Temple and Schur bounds for Ni₄Cr as a 5-site fragment of the face-centred cubic lattice

Sites 1, 2, 3, 5 are Ni²⁺ (s = 1); site 4 is Cr³⁺ (s = 3/2). H = Σ J Sᵢ·Sⱼ over 5 bonds (model values, cm⁻¹):
J = 16 on 2–4, 3–4
J = 14 on 4–5
J = 12 on 1–3, 1–4
Bound E(S), the lowest energy of total spin S, and find the ground state's spin.

Bounds are rounded outwards (lower ones down, upper ones up), and the squared elements w and the terms of Schur's sum are rounded up. Errors and differences come from the printed numbers.

With S(…) summing spins, H is H₀ = 12 S₁·S₃ + 14 S(1,2,3,5)·S₄ plus V = −2 S₁·S₄ + 2 S₂·S₄ + 2 S₃·S₄. If S(1,3), S(1,3,5) and S(1,2,3,5) have spins a, b and c, H₀ has Kambe's levels ε = 6 a(a+1) − 7 c(c+1) + 7 S(S+1) − 50.25. Piece by piece,
  2 S₄·S(2,3) ≥ −2×(3/2)×(2 + 1) = −9
  −2 S₁·S₄ ≥ −2×1×(3/2) = −3
So V ≥ −9 − 3 = −12.

By Weyl, a sector's nth level is at least its nth ε − 12; ρ is this bound for n = 2. Its first Kambe state has ⟨H⟩ = η ≥ E, where each bond of V adds J × projection factors × the dot product of the groups it joins. V's squared elements w to other states follow from 6j symbols, and only nonzero ones are listed. Temple gives E ≥ η − Σw/(ρ − η) if η < ρ. The Schur complement gives E ≥ L if L < ρ and Σ w/(ε − 12 − L) ≤ η − L.

S = 3/2, 18 multiplets: (a, b, c) = (1, 2, 3) at ε = −96, (2, 2, 3) at −72, (2, 3, 3) at −72, (0, 1, 2) at −66, …
  η = −96 − 2×(1/6)×(−6) + 2×(1/3)×(−6) + 2×(1/6)×(−6) = −100, and ρ = −84.
  To (2, 2, 3) at −72: w = (−2 − 2)²×1/3 < 5.334
  To (2, 3, 3) at −72: w = (−2 − 2)²×1/6 < 2.667
  To (0, 1, 2) at −66: w = (−2 − 2)²×7/10 = 11.2
  To (1, 2, 2) at −54: w = (−2 − 4×2 + 2)²×7/160 = 2.8
  To (2, 1, 2) at −30: w = (−2 − 2)²×7/800 = 0.14
  To (2, 2, 2) at −30: w = (−2 − 2)²×7/480 < 0.2334
  To (2, 3, 2) at −30: w = (−2 − 2)²×1/600 < 0.02667
  Temple: E ≥ −100 − 22.40107/16 ≥ −101.401.
  Schur: L = −101.043 works, as 5.334/17.043 + 2.667/17.043 + 11.2/23.043 + 2.8/35.043 + 0.14/59.043 + 0.2334/59.043 + 0.02667/59.043 ≤ 0.313 + 0.1565 + 0.4861 + 0.08 + 0.0024 + 0.004 + 0.0005 = 1.0425 ≤ 1.043.

S = 5/2, 16 multiplets: (a, b, c) = (2, 3, 4) at ε = −93, (1, 2, 3) at −61, (2, 2, 3) at −37, (2, 3, 3) at −37, …
  η = −93 − 2×(1/4)×(−15/2) + 2×(1/4)×(−15/2) + 2×(1/4)×(−15/2) = −96.75, and ρ = −73.
  To (1, 2, 3) at −61: w = (−2 − 2)²×135/224 < 9.643
  To (2, 3, 3) at −37: w = (−2 − 3×2 + 2)²×45/448 < 3.617
  Temple: E ≥ −96.75 − 13.26/23.75 ≥ −97.309.
  Schur: L = −97.224 works, as 9.643/24.224 + 3.617/48.224 ≤ 0.3981 + 0.0751 = 0.4732 ≤ 0.474.

S = 1/2, 12 multiplets: (a, b, c) = (0, 1, 2) at ε = −87, (1, 1, 2) at −75, (1, 2, 2) at −75, (0, 1, 1) at −59, …
  η = −87 + 0 + 2×(1/2)×(−9/2) + 0 = −91.5, and ρ = −87.
  To (1, 1, 2) at −75: w = (−2 − 2)²×27/16 = 27
  To (1, 2, 2) at −75: w = (−2 − 2)²×9/16 = 9
  To (0, 1, 1) at −59: w = 2²×5/16 = 1.25
  To (1, 0, 1) at −47: w = (−2 − 2)²×5/36 < 2.223
  To (1, 1, 1) at −47: w = (−2 − 2)²×5/48 < 1.667
  To (1, 2, 1) at −47: w = (−2 − 2)²×1/144 < 0.1112
  Temple: E ≥ −91.5 − 41.2512/4.5 ≥ −100.667, worse than Weyl's −99.
  Schur: L = −95.767 works, as 27/8.767 + 9/8.767 + 1.25/24.767 + 2.223/36.767 + 1.667/36.767 + 0.1112/36.767 ≤ 3.0798 + 1.0266 + 0.0505 + 0.0605 + 0.0454 + 0.0031 = 4.2659 ≤ 4.267.

Diagonalization certifies −100.76772 ≤ E(3/2) ≤ −100.76771. Errors from that upper end, relative to η − E ≈ −100 + 100.76771 = 0.76771, with Schur and Ritz keeping the lowest Kambe states exactly:
  Weyl: ≥ −108 (942%)
  Temple: ≥ −101.401 (82%)
  1 state: ≥ −101.043 (36%), ≤ −100 (100%)
  3 states: ≥ −100.898 (17%), ≤ −100.316 (59%)
  6 states: ≥ −100.76869 (0.13%), ≤ −100.7607 (0.91%)
  10 states: ≥ −100.76805 (0.044%), ≤ −100.7655 (0.29%)
  17 states: ≥ −100.76772 (<0.01%), ≤ −100.76770 (<0.01%)
With the true second level, about −76.23, in place of ρ, Temple's formula would give −100 − 22.40107/23.77 ≈ −100.942, an error of 23%.

For other spins Weyl gives E(7/2) ≥ −56 from (2, 3, 4), E(9/2) ≥ 7 from (2, 3, 4), E(11/2) ≥ 84 from (2, 3, 4). So S = 3/2 is lowest, by between −97.224 + 100.76771 = 3.54371 and −96.75 + 100.76772 = 4.01772 cm⁻¹.